He⁺ in a spherical cavity with a screening cloud: hypervirial bounds

In atomic units, H = −½∇² − 2/r + 0.75 − (1/64)r² acts in the 3D continuum region r < 4, with ψ = 0 at r = 4. The terms after the first two are the potential of a uniform cloud of charge −2 that fills the ball. Use moments of the density to locate E, the lowest level with ℓ = 2, and its force on the wall at r = R = 4, meaning −∂E/∂R at fixed potential. Levels are counted within that sector.

Bounds, including intermediate ones, are rounded outwards (lower ones down, upper ones up), and the e at which the search starts is rounded down. Gaps come from the printed numbers.

With r = 4x and e = 32E, u = r × (radial function) obeys −u″ + Qu = eu, where Q = 6/x² − 16/x + 24 − 8x². Let ∫u² dx = 1 and w = u′(1)². For g(0) = 0, the commutator with g∂ + ∂g gives ⟨Dg⟩ = g(1)w, where Dg = ½g‴ + 2(e − Q)g′ − Q′g. So
  g = x: w = 2e + 16⟨1/x⟩ − 48 + 32⟨x²⟩
  g = x²: w = 4e⟨x⟩ − 12⟨1/x⟩ + 48 − 96⟨x⟩ + 48⟨x³⟩
  g = x³: w = 6e⟨x²⟩ − 21 + 80⟨x⟩ − 144⟨x²⟩ + 64⟨x⁴⟩
  g = x⁴: w = 8e⟨x³⟩ − 24⟨x⟩ + 112⟨x²⟩ − 192⟨x³⟩ + 80⟨x⁵⟩
  g = x⁵: w = 10e⟨x⁴⟩ − 18⟨x²⟩ + 144⟨x³⟩ − 240⟨x⁴⟩ + 96⟨x⁶⟩
  g = x⁶: w = 12e⟨x⁵⟩ + 176⟨x⁴⟩ − 288⟨x⁵⟩ + 112⟨x⁷⟩
  g = x⁷: w = 14e⟨x⁶⟩ + 33⟨x⁴⟩ + 208⟨x⁵⟩ − 336⟨x⁶⟩ + 128⟨x⁸⟩
  g = x⁸: w = 16e⟨x⁷⟩ + 84⟨x⁵⟩ + 240⟨x⁶⟩ − 384⟨x⁷⟩ + 144⟨x⁹⟩
If Dg > 0 inside and g(1) ≤ 0, the two sides have opposite signs, so no level has that e. Dg is linear in e, so checking two energies excludes all between. The windows below are placed knowing the levels, from local-energy bounds.

The terms 0.75 − (1/64)r² are at least 0.5. Removing the wall at r = 4 lowers every level, to the Coulomb level n = 2 + 1 = 3, so E ≥ −2²/(2·3²) + 0.5 ≥ 0.2777. The search therefore starts at e = 8.

g = x − 2x² + x³ has g(1) = 0 and
  x·Dg = e(2x − 8x² + 6x³) + 40 − 165x + 272x² − 112x³ − 96x⁴ + 64x⁵.
At e = 8 that is 40 − 149x + 208x² − 64x³ − 96x⁴ + 64x⁵, whose coefficients of x^j(1 − x)^(5 − j) are 40, 51, 12, 66, 4, 3.
At e = 13 that is 40 − 139x + 168x² − 34x³ − 96x⁴ + 64x⁵, which stays above 0.55 on 0 < x < 1, coming closest near x = 0.81.
This excludes 8 ≤ e ≤ 13.

g = x − 4x³ + 3x⁴ has g(1) = 0 and
  x·Dg = e(2x − 24x³ + 24x⁴) + 16 + 36x − 392x² + 944x³ − 576x⁴ − 256x⁵ + 240x⁶.
At e = 13 that is 16 + 62x − 392x² + 632x³ − 264x⁴ − 256x⁵ + 240x⁶, which stays above 5.4 on 0 < x < 1, coming closest near x = 0.64.
At e = 17 that is 16 + 70x − 392x² + 536x³ − 168x⁴ − 256x⁵ + 240x⁶, which stays above 1.4 on 0 < x < 1, coming closest near x = 0.67.
This excludes 13 ≤ e ≤ 17.

g = x − x² + 11x³ − 39x⁴ + 42x⁵ − 14x⁶ has g(1) = 0 and
  x·Dg = e(2x − 4x² + 66x³ − 312x⁴ + 420x⁵ − 168x⁶) + 28 − 327x + 1912x² − 6676x³ + 13488x⁴ − 11840x⁵ + 912x⁶ + 4032x⁷ − 1568x⁸.
At e = 17 that is 28 − 293x + 1844x² − 5554x³ + 8184x⁴ − 4700x⁵ − 1944x⁶ + 4032x⁷ − 1568x⁸, which stays above 7.3 on 0 < x < 1, coming closest near x = 0.58.
At e = 21 that is 28 − 285x + 1828x² − 5290x³ + 6936x⁴ − 3020x⁵ − 2616x⁶ + 4032x⁷ − 1568x⁸, which stays above 0.41 on 0 < x < 1, coming closest near x = 0.65.
This excludes 17 ≤ e ≤ 21.

g = x − 14x² + 157x³ − 902x⁴ + 2402x⁵ − 3157x⁶ + 2007x⁷ − 494x⁸ has g(1) = 0 and
  x·Dg = e(2x − 56x² + 942x³ − 7216x⁴ + 24020x⁵ − 37884x⁶ + 28098x⁷ − 7904x⁸) + 184 − 4017x + 35552x² − 166836x³ + 518400x⁴ − 1055833x⁵ + 1213016x⁶ − 562320x⁷ − 163888x⁸ + 256896x⁹ − 71136x¹⁰.
At e = 38 that is 184 − 3941x + 33424x² − 131040x³ + 244192x⁴ − 143073x⁵ − 226576x⁶ + 505404x⁷ − 464240x⁸ + 256896x⁹ − 71136x¹⁰, which stays above 0.68 on 0 < x < 1, coming closest near x = 0.72.
At e = 46 that is 184 − 3925x + 32976x² − 123504x³ + 186464x⁴ + 49087x⁵ − 529648x⁶ + 730188x⁷ − 527472x⁸ + 256896x⁹ − 71136x¹⁰, which stays above 3.1 on 0 < x < 1, coming closest near x = 0.40.
This excludes 38 ≤ e ≤ 46.

Local-energy bounds show that the lowest level is the only one between e = 21 and 38, with the next Δ ≈ 43.4 higher. For each degree of g, linear programs extend chains of excluded windows inwards from those two values until the steps become small, each aimed part of the way to the known level and checked exactly. On what is left, any g with g(1) = 1 puts w between the extremes of Dg.
degree | new windows | e ≥ | e ≤ | gap/Δ | w ≥ | w ≤ | seconds
4 | 0 | 21 | 38 | 0.39 | 33 | 71 | 0.06
6 | 4 | 23 | 38 | 0.35 | 39 | 71 | 0.1
8 | 14 | 26.44 | 27.20 | 0.018 | 45.7 | 47.4 | 0.4
10 | 22 | 26.761 | 26.811 | 0.0012 | 46.38 | 46.50 | 0.7
12 | 13 | 26.7850 | 26.7872 | 5.1e-5 | 46.4408 | 46.4457 | 0.6
The best of these give 0.837031 ≤ E ≤ 0.837100, and the force w/(2R³) = w/128 lies between 0.362818 and 0.362858.

The eigenfunction has e ≈ 26.79, ⟨1/x⟩ ≈ 1.765, ⟨x⟩ ≈ 0.6100 and ⟨x²⟩ ≈ 0.3945 (uncertified), so the first relation reads w ≈ 53.58 + 28.24 − 48.00 + 12.62 ≈ 46.4.